Delsarte–Yudin and Cohn–Woo three-point bounds for 44 particles on the sphere S³ with the logarithmic repulsion −ln r

N = 44 classical particles lie on the unit sphere in ℝ⁴, and r is the chord between two. The energy E sums −ln r over all 946 pairs, and E₀ is its minimum.

Bounds are rounded outwards (lower ones down, upper ones up). The percentages that pairs and triples leave or close come from the printed bounds.

With t = x·y = 1 − r²/2, a pair has f(t) = −½ ln(2 − 2t). The zonal polynomials of S³ are P₁ = t, P₂ = (4t² − 1)/3, P₃ = 2t³ − t, P₄ = (16t⁴ − 12t² + 1)/5, P₅ = (16t⁵ − 16t³ + 3t)/3, P₆ = (64t⁶ − 80t⁴ + 24t² − 1)/7, P₇ = 16t⁷ − 24t⁵ + 10t³ − t, … By the addition theorem, each structure factor S_k = 1 + (1/22) Σ_pairs P_k(t) is a sum of squares. For h = Σ c_k P_k,
E = 968 c₀ − 22 h(1) + Σ_pairs (f − h) + 22 Σ_(k≥1) c_k S_k,
so E₀ ≥ 968 c₀ − 22 h(1) if h ≤ f and c₁, c₂, … ≥ 0.

Where should h touch f? The uniform moments are ⟨t^j⟩ = 0, 1/4, 0, 1/8, 0, 5/64, 0, 7/128, … If S₁ to S_m vanished, a particle's 43 partners would have Σ t^j = 44⟨t^j⟩ − 1 = −1, 10, −1, 9/2, −1, 39/16, −1, 45/32, … up to j = m. Rule m, the Gauss or Radau quadrature for these sums, puts w partners at each root t of a polynomial. As f's derivatives are nonnegative, its Hermite interpolant there is an h ≤ f. Each has c_k ≥ 0, and proves E₀ ≥ 22 Σ w f. The last column is the rule's own 1 + Σ w P_(m+1)(t), which no real configuration can make negative. All entries are calculated from the unrounded t and w.
m | polynomial | t (w) | f(t) | lower bound | S_(m+1)
1 | 43t + 1 | −0.023 (43) | −0.3581 | −338.8 | −13
2 | (t + 1)(14t − 3) | −1 (8.41), 3/14 (34.59) | −0.6931, −0.2260 | −300.3 | −14
3 | 13t² + t − 3 | −0.520 (20.82), 0.443 (22.18) | −0.5561, −0.05357 | −280.86 | −6.8
4 | (t + 1)(18t² − 4t − 3) | −1 (2.89), −0.312 (23.08), 0.534 (17.03) | −0.6931, −0.4823, 0.03544 | −275.79 | −6.5
5 | 30t³ + 6t² − 13t − 1 | −0.731 (9.78), −0.075 (20.52), 0.606 (12.7) | −0.6208, −0.3829, 0.1190 | −273.219 | −2.9
6 | (t + 1)(96t³ − 6t² − 36t + 1) | −1 (1.18), −0.596 (12.32), 0.028 (18.38), 0.631 (11.12) | −0.6931, −0.5803, −0.3325, 0.1516 | −272.636 | −1.1
7 | 56t⁴ + 40t³ − 27t² − 15t + 1 | −0.893 (2.94), −0.518 (12.09), 0.061 (17.22), 0.636 (10.75) | −0.6657, −0.5552, −0.3153, 0.1589 | −272.550 | 3.8
At m = 8, the rule has a root outside (−1, 1). Rule 7 has S₉ = 4.5, S₁₀ = −2.3, S₁₁ = −0.38, S₁₂ = 1.6, S₁₃ = 0.61. Imposing S_k ≥ 0 up to k = 24 gives −272.522.

For an explicit h of degree 6, round the nodes to −1, −0.6, −0.6, 0.05, 0.05, 0.65, 0.65 (doubled where h is tangent). Calculated unrounded and shown to 6 decimals, f's divided differences are
order 0: −0.693147, −0.581575, −0.581575, −0.320927, −0.320927, 0.178337, 0.178337
order 1: 0.278929, 0.3125, 0.400998, 0.526316, 0.832107, 1.428571
order 2: 0.083926, 0.13615, 0.192797, 0.509653, 0.994107
order 3: 0.049737, 0.087149, 0.253484, 0.807424
order 4: 0.035631, 0.133068, 0.443151
order 5: 0.059053, 0.248067
order 6: 0.114554
h = −0.693147 + 0.278929(t + 1) + 0.083926(t + 1)(t + 0.6) + 0.049737(t + 1)(t + 0.6)² + 0.035631(t + 1)(t + 0.6)²(t − 0.05) + 0.059053(t + 1)(t + 0.6)²(t − 0.05)² + 0.114554(t + 1)(t + 0.6)²(t − 0.05)²(t − 0.65)
= −0.346612 + 0.501447t + 0.238107t² + 0.129658t³ + 0.157065t⁴ + 0.225156t⁵ + 0.114554t⁶
= −0.258502 + 0.636637 P₁ + 0.315257 P₂ + 0.177407 P₃ + 0.09383 P₄ + 0.042217 P₅ + 0.012529 P₆.
Here f − h = (t + 1)(t + 0.6)²(t − 0.05)²(t − 0.65)² f⁽⁷⁾(ξ)/5040 ≥ 0, h(1) = 1.019375 and E₀ ≥ −272.66.

Could real particles follow rule 7? Call its shells A, B, C, D. The polynomials ℓ_a = Σ ℓ_ak P_k that are 1 on shell a and 0 on the others are 0.0452 − 0.3245 P₁ + 0.2451 P₂ − 0.9127 P₃, 0.3335 − 0.3346 P₁ + 0.5878 P₂ + 1.9947 P₃, 0.3165 − 0.2043 P₁ − 1.8301 P₂ − 1.5744 P₃, 0.3048 + 0.8634 P₁ + 0.9972 P₂ + 0.4923 P₃. Sums of their products would be uniform averages, so a pair in shell c, at t, would carry 44 Σ ℓ_ak ℓ_bk P_k(t)/n_k − ℓ_a(1)δ_bc − ℓ_b(1)δ_ac triangles with the other sides a and b, where n_k = 1, 4, 9, 16 counts harmonics. The table uses the unrounded t and ℓ, and takes each triangle on one of its sides.
ab on c | Gram determinant | count
AA on A | −2.82 | −0.056
AB on A | −1.691 | 0.195
AC on A | −0.503 | −0.435
AD on A | 0.015 | 2.232
BB on A | −0.813 | −0.797
BC on A | −0.014 | 4.728
BD on A | 0.118 | 7.968
CC on A | 0.188 | 12.333
CD on A | −0.275 | 0.593
DD on A | −1.33 | −0.041
BB on B | −0.082 | 1.762
BC on B | 0.493 | 5.347
BD on B | 0.4 | 4.178
CC on B | 0.721 | 6.203
CD on B | 0.284 | 4.522
DD on B | −0.497 | 0.118
CC on C | 0.989 | 5.232
CD on C | 0.593 | 4.528
DD on C | 0.236 | 2.948
DD on D | 0.301 | 4.91
The count is negative for AA on A, AC on A, BB on A and DD on A. The count is positive, although a negative determinant forbids the triangle, for AB on A, BC on A, CD on A, BB on B and DD on B.

For three distinct particles x, y, z let u = x·y, v = x·z, p = y·z − uv and q = (1 − u²)(1 − v²). The zonal polynomials of the azimuths about x become Q₀ = 1, Q₁ = p, Q₂ = (3p² − q)/2, Q₃ = (5p³ − 3pq)/2, Q₄ = (35p⁴ − 30p²q + 3q²)/8, Q₅ = (63p⁵ − 70p³q + 15pq²)/8, … Averaged over triples, M_k[i, j] = 42⟨u^i v^j Q_k⟩ + ⟨u^(i+j) (1 − u²)^k⟩ is positive semidefinite, by the same addition theorem, and the Gram determinant requires q ≥ p². A semidefinite program adds this up to total degree D, and interval arithmetic verifies its bound.
D | moments | nearest shells t (w) with w > 0.06, uncertified | lower bound | seconds
14 | 146 | …, −0.51 (3.8), −0.15 (7.2), 0.12 (12.5), 0.63 (2.5), 0.64 (8) | −272.520 | 3.0
16 | 203 | …, −0.12 (7.7), 0.11 (10.9), 0.31 (0.7), 0.63 (8.4), 0.67 (2.1) | −272.5040 | 9.6

The best of 1000 numerical descents has, numerically, 6 kinds of site (12 + 12 + 6 + 6 + 4 + 4), with t from −1 to 0.709. Its verified energy gives −272.5040 ≤ E₀ ≤ −272.4060. Random positions average −236.50, so the correlation energy (the amount that the upper bound saves) is 35.91. Pairs alone leave 0.32% of the correlation energy. Triples close 1.7% of that at D = 14 and 15.5% at D = 16, leaving 0.27%.

At D = 16 the gain over pairs (uncertified) falls to 22% without M₁, 47% without M₂, 61% without M₃ and 92% without M₅. It stays above 95% without any one of q ≥ p², M₀ and M₄. These tests don't cover the other constraints. S₁ to S₁₀ are 0, 0, 0, 0, 0, 0.00023, 0.013, 4.8, 1.6, 0.20 in the relaxed optimum (where 0 means under 10⁻⁴) and 0, 0.00012, 0, 0.0031, 0, 0.090, 0, 5.3, 0, 1.3 in the trial. On the trial, the certificate's slack comes from penalized triangles (57%), M₂ (16%), M₃ (11%), M₄ (7%), M₅ (6%) and smaller terms (3%). No pair's slack can exceed the gap, so interval bounds on it show that a ground state has every r ≥ 0.3.